Three electrons on a ring with a lattice of two wells

Three electrons (ħ = m = 1) move in the continuum on a ring of circumference 16, with −8 ≤ x ≤ 8, in the potential v(x) = −2 cos(πx/4). They have the softened Coulomb repulsion w(r) = 0.5/√(r² + 0.0625) along the chord r = (16/π)|sin(πΔx/16)|. E is the lowest doublet without flux. What does a flux Φ of half a quantum do?

Bounds, including those on w and one-electron levels, are rounded outwards (lower ones down, upper ones up). Gaps come from the printed numbers.

The lowest one-electron levels are:
Φ | orbital | free wavenumber | energy to first order in v | certified at least
0 | 1 | 0 | 0 + 0 | −1.465
0 | 2, 3 | ±(1/8)π | 0.077 + 0 ± 1.000 | −1.465, −0.438
0 | 4, 5 | ±(1/4)π | 0.308 + 0 ± 0 | −0.438, 0.490
0 | 6, 7 | ±(3/8)π | 0.694 + 0 ± 0 | 0.496, 1.272
½ | 1, 2 | ±(1/16)π | 0.019 + 0 ± 0 | −1.465, −1.465
½ | 3, 4 | ±(3/16)π | 0.173 + 0 ± 0 | −0.438, −0.438
Dropping w gives E ≥ −2 × 1.465 − 1.465 = −4.395, and w ≥ w(16/π) ≥ 0.098 for each of three pairs raises that to −4.101.

A preliminary trial state gives E ≤ −3.39. Bazley's inequality w ≥ P[P(w + c)⁻¹P]⁻¹P − c holds for any projection P and shift c > 0. If P keeps the orbital products with energy under the cutoff −3.39 + 3c, all others stay at or above −3.39, and a finite matrix gives the bound. Projected singly, the pairs in the orbitals (1,1,2), even or odd under exchange, would trade means for harmonic means:
pair | number | ⟨w⟩ | 1/⟨1/(w + 0.3)⟩ − 0.3
(1,1) even | 1 | 0.489 | 0.267
(1,2) odd | 1.5 | 0.489 − 0.389 ≈ 0.100 | 0.100
(1,2) even | 0.5 | 0.489 + 0.389 ≈ 0.878 | 0.671
First order is about −4.395 + 0.489 + 1.5 × 0.100 + 0.5 × 0.878 ≈ −3.317. The cutoff −2.49 keeps ten doublets and gives −3.524. The best trial state's main configurations in the first eight orbitals have these uncertified weights.
orbitals | energy | in that matrix's lowest state | in the best trial state
(1,1,2) | −2 × 1.465 − 1.465 = −4.395 | 1.0000 | 0.9611
(1,2,5) | −1.465 − 1.465 + 0.490 = −2.440 | left out | 0.0140
(1,3,4) | −1.465 − 0.438 − 0.438 = −2.341 | left out | 0.0083
(2,3,3) | −1.465 − 2 × 0.438 = −2.341 | left out | 0.0042
(2,4,4) | −1.465 − 2 × 0.438 = −2.341 | left out | 0.0041
(2,2,6) | −2 × 1.465 + 0.496 = −2.434 | left out | 0.0024
(1,1,6) | −2 × 1.465 + 0.496 = −2.434 | left out | 0.0023
all others | – | under 0.0005 | 0.0036

Rayleigh–Ritz gives upper bounds, and gaps are relative to w's effect, 0.995.
c | cutoff | states | lower | upper | gap | time
0.3 | −2.49 | 10 | −3.53 | −3.31 | 22% | 40 ms
0.5 | −1.89 | 26 | −3.462 | −3.384 | 7.8% | 50 ms
1 | −0.39 | 88 | −3.433 | −3.393 | 4.0% | 70 ms
2 | 2.61 | 364 | −3.416 | −3.398 | 1.8% | 0.23 s
3 | 5.61 | 934 | −3.4088 | −3.4003 | 0.85% | 1.4 s
At the fixed cutoff 2.61, c = 0.1 gives −3.450, c = 1 gives −3.424, c = 2 gives −3.416 and c = 2.2 gives only the omitted states' 2.61 − 3 × 2.2 = −3.99. Altogether −3.4088 ≤ E ≤ −3.4003.

The same method encloses the other states.
state | bound without w | main orbitals and weight | lower | upper | minus E
lowest quartet at Φ = 0 | −3.368 | (1,2,3), 99% | −2.79424 | −2.79380 | [0.60606, 0.61500]
lowest doublet at Φ = ½ | −4.395 | degenerate | −3.4087 | −3.4004 | [−0.0084, 0.0084]
lowest quartet at Φ = ½ | −3.368 | degenerate | −2.79399 | −2.79354 | [0.60631, 0.61526]
These enclosures do not resolve the ground state's shift. The ground state is a doublet at both fluxes.

Other repulsions give:
w | ground state at Φ = 0 | at Φ = ½ | shift
0.05/√(r² + 0.0625) | doublet [−4.28750, −4.28703] | doublet [−4.28748, −4.28703] | [−0.00045, 0.00047]
0.125/√(r² + 0.0625) | doublet [−4.1319, −4.1294] | doublet [−4.1319, −4.1294] | [−0.0025, 0.0025]
0.25/√(r² + 0.0625) | doublet [−3.8822, −3.8749] | doublet [−3.8823, −3.8748] | [−0.0074, 0.0074]
0.75/√(r² + 0.0625) | doublet [−2.988, −2.966] | doublet [−2.988, −2.966] | [−0.022, 0.022]